Young-diagram inequalities for an SU(4) strip with three sites, one square and two pentagons per cell

For each n ∈ ℤ, the sites aₙ, bₙ and cₙ have four states (colours), P swaps two sites, and

H = Σₙ [2 [P(aₙ, bₙ) + P(bₙ, cₙ₊₁) + P(cₙ, bₙ₊₁)] + P(aₙ, aₙ₊₁) + 4 P(bₙ, cₙ)].

Bound the ground-state energy per cell, e, in exact rationals.

Bounds and percentage ranges are rounded outwards (lower ends down, upper ends up), but values after ≈ are rounded to the nearest. The gap and percentages come from the printed bounds.

Averaged over n, let x = ⟨P(aₙ, bₙ)⟩, y = ⟨P(aₙ, aₙ₊₁)⟩, z = ⟨P(bₙ, cₙ)⟩ and u = ⟨P(bₙ, cₙ₊₁) + P(cₙ, bₙ₊₁)⟩/2, so that e = 2x + y + 4z + 4u. A block here is two groups of sites, with one coupling inside each and one between them. The sum P(A) of all swaps in a group equals Σ(column − row) over the boxes of its Young diagram, which has at most four rows and is written by row lengths. The swaps across are P(A; B) = P(A ∪ B) − P(A) − P(B), and α⊗β → γ gives the diagrams of A, B and A ∪ B. A block's lowest level, averaged over its images under the lattice's symmetries, is a linear inequality on the means, and a linear program combines these.

Single bonds give x ≥ −1, y ≥ −1, z ≥ −1 and u ≥ −1, so e ≥ −2 − 1 − 4 − 4 = −11. Such blocks of three or four gain nothing in x, y, z and u alone.

Blocks of five sites:
- P(c₁, a₂, c₂, c₃; b₂) is least for [211]⊗[1] → [2111], at −5 + 2 = −3, so x + z + 2u ≥ −3 (the last optimum had −4).
Then e = 2(x + z + 2u) + y + 2z ≥ −6 − 1 − 2 = −9. An optimal point is x = −1, y = −1, z = −1, u = −1/2. Such blocks of six gain nothing in x, y, z and u alone.

Bring in the uncoupled p = ⟨P(aₙ, bₙ₊₁) + P(bₙ, aₙ₊₁)⟩/2 and q = ⟨P(bₙ, bₙ₊₁)⟩, which must cancel in the end:
- 2P(b₁, a₂; a₁) − P(b₁, a₂) is least for [11]⊗[1] → [111], at 2(−3 + 1) − (−1) = −3, tied with [2]⊗[1] → [21], so 2x + 2y − p ≥ −3.
- P(a₁, c₁, a₂, c₂; b₁, b₂) is least for [211]⊗[2] → [2211], at −5 + 2 − 1 = −4, tied with [22]⊗[11] → [2211], [22]⊗[2] → [222] and [31]⊗[11] → [3111], so x + z + u + p ≥ −2.
- P(c₁, a₂, c₂, b₃, c₃; b₂) is least for [221]⊗[1] → [2211], at −5 + 2 = −3, tied with [311]⊗[1] → [3111], so x + z + 2u + q ≥ −3.
- 2P(b₁, b₂; c₁) − P(b₁, b₂) is least for [11]⊗[1] → [111], at 2(−3 + 1) − (−1) = −3, tied with [2]⊗[1] → [21], so 2z + 2u − q ≥ −3.
Then e = (4/11)(2x + 2y − p) + (4/11)(x + z + u + p) + (10/11)(x + z + 2u + q) + (3/11)y + (10/11)z + (10/11)(2z + 2u − q) ≥ −12/11 − 8/11 − 30/11 − 3/11 − 10/11 − 30/11 = −93/11 ≈ −8.4545. An optimal point is x = −5/11, y = −1, z = −1, u = −7/11, p = 1/11, q = −3/11.

All two-group blocks of up to six among nine consecutive sites (ordered a₁, b₁, c₁, a₂, …), with 18 unknowns, give e ≥ −8.1995 from 14 inequalities, a separate certificate that is not printed. The uncoupled p and q were picked with hindsight, by trying subsets of the means in this program's certificate.

From above, take products of antisymmetrized blocks. A swap is −1 inside one, and between blocks its mean is the chance of equal colours. Periods of 1, 2, 3 and 4 cells were searched.
- Single sites, repeated every two cells: give colour 1 to a₁, c₁, c₂, colour 2 to b₁, a₂ and colour 3 to b₂. Then x = 0, y = 0, z = 0 and u = 0, so e ≤ 0.
- Pairs, repeated every two cells: antisymmetrize b₁c₁ in colours {1, 2} and b₂c₂ in colours {3, 4}; give colour 1 to a₂ and colour 3 to a₁. Then x = 0, y = 0, z = −1 and u = 0, so e ≤ −4.
- Up to four sites, repeated every four cells: antisymmetrize a₁a₂ in colours {1, 2}, b₁c₁b₂c₂ in a singlet, a₃a₄ in colours {3, 4} and b₃c₃b₄c₄ in a singlet. Then x = 1/4, y = (−2×1 + 2×0)/4 = −1/2, z = −1 and u = (−4×1 + 4×1/4)/8 = −3/8, so e ≤ −11/2 = −5.5.

Numerically, weighted clusters of 8 sites certify e ≥ −7.243 (0.8 s for the best cluster tried), and a matrix-product state of bond dimension 32 certifies e ≤ −6.437 (15 s). The gap between the rational bounds −8.1995 (from all two-group blocks) and −11/2 is 2.70, about 29% of the best upper bound's depth below the infinite-temperature energy of 2.75. By the numerical bounds, the rational lower bound's own error is 35 to 66% of that gap.

The matrix-product state has x = −0.3514, y = −0.5354, z = −0.9384, u = −0.3613, p = 0.3621 and q = −0.1611 (uncertified). Its excess over −93/11, which includes its own error, is the sum of each inequality's slack times its multiplier:

inequality | slack | multiplier | product
2x + 2y − p ≥ −3 | 0.8643 | 4/11 | 0.3143
x + z + u + p ≥ −2 | 0.7110 | 4/11 | 0.2585
x + z + 2u + q ≥ −3 | 0.8265 | 10/11 | 0.7514
y ≥ −1 | 0.4646 | 3/11 | 0.1267
z ≥ −1 | 0.0616 | 10/11 | 0.0560
2z + 2u − q ≥ −3 | 0.5617 | 10/11 | 0.5106

These products, from the rounded means, add up to 2.0175.

With coupling J on the x and u bonds, e = Jx + y + 4z + 2Ju. Leaving out the uncoupled pairs, the inequalities above give:

J | optimal x, y, z, u | e ≥
0 to 4 | −1, −1, −1, −1/2 | −5 − 2J
4 to 16 | −1, −1, 0, −1 | −1 − 3J